Is there a gap in a qutrit chain with the moves 01 ↔ 10, 11 ↔ 21 and 12 ↔ 22?

Each site of an infinite chain has the states |0⟩, |1⟩, |2⟩, and H = Σhᵢ, where hᵢ acts on 2 consecutive sites as P₁ + P₂ + P₃ + P₄, with orthogonal projectors on
P₁: |01⟩ − 2|10⟩
P₂: 2|11⟩ − |21⟩
P₃: |12⟩ − 3|22⟩
P₄: the span of |02⟩, |20⟩
Bound Δ, the infimum of the positive spectrum over all finite defects and domain walls between zero-energy states.

All bounds are rounded outwards (lower ones down, upper ones up). The percentage width comes from the printed bounds, as does the percentage after “at least”, which is rounded down.

The moves conserve the count N(1) + N(2). Up to period 3, the repeating pattern on which no term acts is 0.

Upper bounds. H maps a finite defect in such patterns only to other shapes and positions of it, and any positive level among these is at least Δ (z is the Bloch phase per step, tried at ±1). A search of hundreds of defects for low levels gave this example:
- …000 1 000… only hops, in steps of 1. On it 5H = 5 − 2z − 2z⁻¹. At z = 1 this is 1/5.

On 3 sites, h₁+h₂ splits the strings on which it acts into connected classes:
001 010 100: [[1,−2,0], [−2,5,−2], [0,−2,4]]/5, eigenvalues 0, 3/5, 7/5
002 (and 1 more with this spectrum): 1
011 021 101 110 201 210: [[5,−2,−2,0,0,0], [−2,6,0,0,0,0], [−2,0,5,−2,0,0], [0,0,−2,8,0,−2], [0,0,0,0,6,−2], [0,0,0,−2,−2,5]]/5, eigenvalues 2/5, 3/5, 1, 7/5, …
012 022 102: [[3,−3,−4], [−3,19,0], [−4,0,18]]/10, characteristic polynomial (x − 2)(25x² − 50x + 7), eigenvalues (5 − 3√2)/5, (5 + 3√2)/5, 2
020 (and 1 more with this spectrum): 2
111 121 211 221: [[16,−4,−4,0], [−4,3,0,−3], [−4,0,10,−4], [0,−3,−4,11]]/10, characteristic polynomial 25x⁴ − 100x³ + 125x² − 50x + 2, eigenvalues 0.0449, 0.704, 1.30, 1.96
112 122 212 222: [[9,−3,−4,0], [−3,10,0,−3], [−4,0,3,−3], [0,−3,−3,18]]/10, characteristic polynomial 200x⁴ − 800x³ + 1000x² − 400x + 9, eigenvalues 0.0239, 0.783, 1.22, 1.98
120 220: [[11,−3], [−3,19]]/10, eigenvalues 1, 2

Lower bounds. Let εₘ be the least nonzero level of m consecutive terms with open ends. Terms more than 1 apart commute, so their products are ≥ 0, and ‖h‖ ≤ 1. Squaring the block and adding its translates, as Knabe did, then gives Δ ≥ (mεₘ − 1)/(m − 1), which no length below makes positive. Gosset and Mozgunov's weights j(m + 1 − j) on the terms give (28/27)(ε₆ − 3/28) at m = 6. More flexibly, a semidefinite program makes Σᵢⱼhᵢhⱼ/(m − |i − j|) − γΣhᵢ/m + Y⊗1 − 1⊗Y ≥ 0 on the block, where Y acts on the excited states of m − 1 terms, within each class of strings that they connect. Over all translates Y cancels and only distant products are missing, so H² ≥ γH and Δ ≥ γ.
m | largest matrix | εₘ ≥ | in the class of | Gosset–Mozgunov | unknowns in Y | γ | seconds
2 | 6 | 0.0239 | 112 | none | 5 | fails (≈ −0.95) | 0.03
3 | 16 | 0.0732 | 1112 | none | 57 | 0.187 | 0.1
4 | 40 | 0.1122 | 11112 | none | 386 | 0.199999 | 0.3
5 | 120 | 0.1570 | 000012 | 0.0154 | – | not run | 0.08
6 | 336 | 0.1570 | 0000012 | 0.0517 | – | not run | 0.3

What mattered at m = 4. Each version of that inequality is limited by a worst block state (uncertified), whose products at distance 0, 1, … add up to about the best γ, in units of its energy. With Y = 0 it has 14, 38, 36, 12% of its energy on successive terms, whereas Y forces equal shares.
version | % of its energy in the leading parts of h | products by distance | γ
Y = 0 | P₃: 50, P₂: 50 | 1.000, −1.199, 0.018, 0.011 | none
no products beyond distance 1 | P₂: 61, P₃: 39 | 1.000, −0.871 | 0.128
full | P₁: 100 | 1.000, −0.800, ≈0, ≈0 | 0.199999

So 0.199999 ≤ Δ ≤ 1/5, a width of under 0.001% of the upper bound. The level ε₆ ≤ 0.1571, with ≈0, ≈0, <1, 2, 52, 46% of its energy on successive terms, lies at least 21% below Δ: the ends put it inside the bulk gap.